The order of the low levels of BLiH⁷⁺ (line with spacings R and 3R/2, R = 0.8 bohr)

Two electrons move in the continuum around fixed nuclei: B, Li and H lie on a line in that order, with spacings R and 3R/2, where R = 0.8. In atomic units Ĥ = h₁ + h₂ + 1/r₁₂, with h = −∇²/2 − 5/r_B − 3/r_Li − 1/r_H. Energies omit the nuclear repulsion, 15/0.8 + 3/1.2 + 5/2 = 23.75. The point group is C∞v, of whose rotations about the z axis only multiples of 45° are used to sort the states. Levels are numbered 1¹Σ⁺, 2¹Σ⁺, … in each sector. How much of their order can be proved?

Bounds are rounded outwards (lower ones down, upper ones up). Gaps come from the printed numbers.

The states of h below −2 are counted by the eigenvalues above 1 of its Birman–Schwinger kernel. Expanding that in 1950 Sturmians, with a bound on the rest, shows that eigenvalue number 30 is at most 0.978, so there are only 29: 9×σ + 6×π + 3×δ + φ. Gaussian orbitals |i⟩ approximate those, and 3×σ + 2×π more allow for correlation. Bounds on their residuals prove h ≥ Σ eᵢ|i⟩⟨i| − 2(1 − P), where P projects on all 36. These are the main ones used below, with their radius about the centre of charge, their mean inverse distance from each kind of centre (which shows where they sit) and their e:

orbital | √⟨r²⟩ | ⟨1/r_B⟩ | ⟨1/r_Li⟩ | ⟨1/r_H⟩ | e
1σ | 0.566 | 4.87 | 1.38 | 0.52 | −16.896
2σ | 0.580 | 1.61 | 3.25 | 0.79 | −10.725
1π | 0.915 | 1.41 | 1.19 | 0.56 | −6.743
3σ | 1.28 | 1.29 | 0.89 | 0.56 | −5.793
4σ | 1.3 | 1.03 | 1.10 | 1.26 | −5.222
5σ | 1.4 | 0.97 | 1.18 | 0.59 | −4.530
2π | 1.3 | 0.92 | 0.96 | 0.68 | −4.312
1δ | 1.5 | 0.78 | 0.76 | 0.50 | −3.739

Without repulsion a configuration has its bare energy, the sum of its e. A state with an electron outside P is only known to lie above −16.896 − 2 = −18.896, a ceiling on every bound from these orbitals. Bazley's projection restores part of the repulsion: by Cauchy–Schwarz, 1/r₁₂ is at least the operator that is (Q r₁₂ Q)⁻¹ on a set Q of configurations and 0 elsewhere, so that replacement lowers every level. Here Q holds all 1296 products, and the true Ĥ in the same space gives upper bounds (33 s). Each gap is relative to the level's distance below the one-electron ion at −16.889.

level | leading configuration (uncertified) | its bare energy | lower | upper | gap
1¹Σ⁺ | (1σ)² 98% | −16.896 − 16.896 = −33.792 | −31.195 | −30.916 | 2.0%
1³Σ⁺ | 1σ 2σ over 99% | −16.896 − 10.725 = −27.621 | −26.407 | −26.379 | 0.30%
2¹Σ⁺ | 1σ 2σ 97% | −16.896 − 10.725 = −27.621 | −26.088 | −25.964 | 1.4%
1³Π | 1σ 1π 98% | −16.896 − 6.743 = −23.639 | −22.458 | −22.421 | 0.67%
1¹Π | 1σ 1π 97% | −16.896 − 6.743 = −23.639 | −22.336 | −22.257 | 1.5%
2³Σ⁺ | 1σ 3σ 93% | −16.896 − 5.793 = −22.689 | −21.721 | −21.693 | 0.58%
3¹Σ⁺ | 1σ 3σ 84% | −16.896 − 5.793 = −22.689 | −21.635 | −21.578 | 1.2%
3³Σ⁺ | 1σ 4σ 92% | −16.896 − 5.222 = −22.118 | −21.329 | −21.299 | 0.68%
4¹Σ⁺ | 1σ 4σ 84% | −16.896 − 5.222 = −22.118 | −21.239 | −21.151 | 2.1%
4³Σ⁺ | 1σ 5σ 94% | −16.896 − 4.530 = −21.426 | −20.545 | −20.502 | 1.2%
5¹Σ⁺ | 1σ 5σ 91% | −16.896 − 4.530 = −21.426 | −20.521 | −20.458 | 1.8%
2³Π | 1σ 2π 96% | −16.896 − 4.312 = −21.208 | −20.394 | −20.357 | 1.1%
2¹Π | 1σ 2π 95% | −16.896 − 4.312 = −21.208 | −20.364 | −20.310 | 1.6%
1³Δ | 1σ 1δ 97% | −16.896 − 3.739 = −20.635 | −19.935 | −19.880 | 1.8%
1¹Δ | 1σ 1δ 97% | −16.896 − 3.739 = −20.635 | −19.933 | −19.874 | 2.0%

The same calculation puts every other level at −19.685 or above, so exactly 5·1 + 3·2 + 4·3 + 3·6 = 41 states lie lower, counting each level's spin and spatial degeneracy. The proved order is 1¹Σ⁺ < 1³Σ⁺ < 2¹Σ⁺ < 1³Π < 1¹Π < 2³Σ⁺ < 3¹Σ⁺ < 3³Σ⁺ < 4¹Σ⁺ < {4³Σ⁺, 5¹Σ⁺} < {2³Π, 2¹Π} < {1³Δ, 1¹Δ}, with overlapping enclosures in braces.

Separate Temple–Lehmann bounds with correlated Gaussians narrow 1¹Σ⁺ to [−30.9296570, −30.9296298], 1³Σ⁺ to [−26.3811444, −26.3810686], 2¹Σ⁺ to [−25.97331, −25.97302] and 1³Π to [−22.425685, −22.424951].

Where one configuration makes up at least half of both a triplet and a singlet of the same symmetry, the best of these enclosures test Hund's rule. The means are those of the pure configuration in each spin:

configuration | levels | ⟨r₁₂⟩ | ⟨1/r₁₂⟩ | singlet − triplet | lower level
1σ 2σ | 1³Σ⁺, 2¹Σ⁺ | 0.904, 0.806 | 1.25, 1.68 | [0.4077586, 0.4081244] | triplet
1σ 1π | 1³Π, 1¹Π | 0.944, 0.876 | 1.26, 1.48 | [0.088951, 0.168685] | triplet
1σ 3σ | 2³Σ⁺, 3¹Σ⁺ | 1.15, 1.12 | 1.05, 1.26 | [0.058, 0.143] | triplet
1σ 4σ | 3³Σ⁺, 4¹Σ⁺ | 1.48, 1.47 | 0.844, 0.990 | [0.060, 0.178] | triplet
1σ 5σ | 4³Σ⁺, 5¹Σ⁺ | 1.34, 1.33 | 0.919, 0.979 | [−0.019, 0.087] | undecided
1σ 2π | 2³Π, 2¹Π | 1.39, 1.38 | 0.875, 0.932 | [−0.007, 0.084] | undecided
1σ 1δ | 1³Δ, 1¹Δ | 1.49, 1.49 | 0.777, 0.786 | [−0.053, 0.061] | undecided